Three spinless fermions on a ring with a well

Three spinless fermions (ħ = m = 1) move in the continuum on a ring of circumference 12, with −6 ≤ x ≤ 6, in the potential v(x) = −χ[−0.25, 0.25], where χ is 1 on its interval and 0 elsewhere. They have the Rydberg-dressed repulsion w(r) = 2/[1 + r⁶] along the chord r = (12/π)|sin(πΔx/12)|. E is the lowest level without flux. What does a flux Φ of half a quantum do?

Bounds, including those on one-particle levels, are rounded outwards (lower ones down, upper ones up). Gaps come from the printed numbers.

The lowest one-particle levels are:
Φ | orbital | free wavenumber | energy to first order in v | certified at least
0 | 1 | 0 | 0 − 0.0417 | −0.1092
0 | 2, 3 | ±(1/6)π | 0.1371 − 0.0417 ± 0.0412 | 0.0706, 0.1365
0 | 4, 5 | ±(1/3)π | 0.5483 − 0.0417 ± 0.0398 | 0.4749, 0.5463
0 | 6, 7 | ±(1/2)π | 1.2337 − 0.0417 ± 0.0375 | 1.1609, 1.2293
½ | 1, 2 | ±(1/12)π | 0.0343 − 0.0417 ± 0.0415 | −0.1058, 0.0341
½ | 3, 4 | ±(1/4)π | 0.3084 − 0.0417 ± 0.0406 | 0.2363, 0.3073
Dropping w gives E ≥ −0.1092 + 0.0706 + 0.1365 = 0.0979.

A preliminary trial state gives E ≤ 0.21. Bazley's inequality w ≥ P[P(w + c)⁻¹P]⁻¹P − c holds for any projection P and shift c > 0. If P keeps the orbital products with energy under the cutoff 0.21 + 3c, all others stay at or above 0.21, and a finite matrix gives the bound. Projected singly, the pairs in the orbitals (1,2,3), even or odd under exchange, would trade means for harmonic means:
pair | number | ⟨w⟩ | 1/⟨1/(w + 0.05)⟩ − 0.05
(1,2) odd | 1 | 0.170 − 0.152 ≈ 0.018 | 0.004
(1,3) odd | 1 | 0.245 − 0.184 ≈ 0.061 | 0.010
(2,3) odd | 1 | 0.277 − 0.212 ≈ 0.065 | 0.011
First order is about 0.0979 + 0.018 + 0.061 + 0.065 ≈ 0.242. The cutoff 0.36 keeps one state and gives 0.123. The best trial state's main configurations in the first eight orbitals have these uncertified weights.
orbitals | energy | in that matrix's lowest state | in the best trial state
(1,2,3) | −0.1092 + 0.0706 + 0.1365 = 0.0979 | 1.0000 | 0.9748
(1,4,5) | −0.1092 + 0.4749 + 0.5463 = 0.9120 | left out | 0.0086
(1,2,5) | −0.1092 + 0.0706 + 0.5463 = 0.5077 | left out | 0.0069
(2,4,5) | 0.0706 + 0.4749 + 0.5463 = 1.0918 | left out | 0.0023
(1,6,7) | −0.1092 + 1.1609 + 1.2293 = 2.2810 | left out | 0.0014
(2,4,7) | 0.0706 + 0.4749 + 1.2293 = 1.7748 | left out | 0.0011
(2,5,6) | 0.0706 + 0.5463 + 1.1609 = 1.7778 | left out | 0.0007
all others | – | under 0.0005 | 0.0042

Rayleigh–Ritz gives upper bounds, and gaps are relative to w's effect, 0.101.
c | cutoff | states | lower | upper | gap | time
0.05 | 0.36 | 1 | 0.12 | 0.25 | 129% | 40 ms
0.3 | 1.11 | 9 | 0.160 | 0.220 | 59% | 40 ms
0.7 | 2.31 | 35 | 0.182 | 0.207 | 25% | 40 ms
1.5 | 4.71 | 108 | 0.1946 | 0.2004 | 5.7% | 60 ms
3 | 9.21 | 320 | 0.19821 | 0.19891 | 0.69% | 0.10 s
7 | 21.21 | 1200 | 0.19861 | 0.19878 | 0.17% | 0.91 s
At the fixed cutoff 9.21, c = 0.15 gives 0.19361, c = 1.5 gives 0.19769, c = 3 gives 0.19821 and c = 3.3 gives only the omitted states' 9.21 − 3 × 3.3 = −0.69. Altogether 0.19861 ≤ E ≤ 0.19878.

The same method encloses the other state.
state | bound without w | main orbitals and weight | lower | upper | minus E
lowest level at Φ = ½ | 0.1646 | (1,2,3), 98% | 0.25476 | 0.25491 | [0.05598, 0.05630]
The flux raises the ground state by between 0.05598 and 0.05630.

Other repulsions give:
w | ground state at Φ = 0 | at Φ = ½ | shift
0.2/[1 + r⁶] | [0.11174, 0.11182] | [0.17671, 0.17677] | [0.06489, 0.06503]
0.5/[1 + r⁶] | [0.13014, 0.13031] | [0.19299, 0.19314] | [0.06268, 0.06300]
1/[1 + r⁶] | [0.15652, 0.15688] | [0.21657, 0.21690] | [0.05969, 0.06038]
3/[1 + r⁶] | [0.23058, 0.23147] | [0.28422, 0.28503] | [0.05275, 0.05445]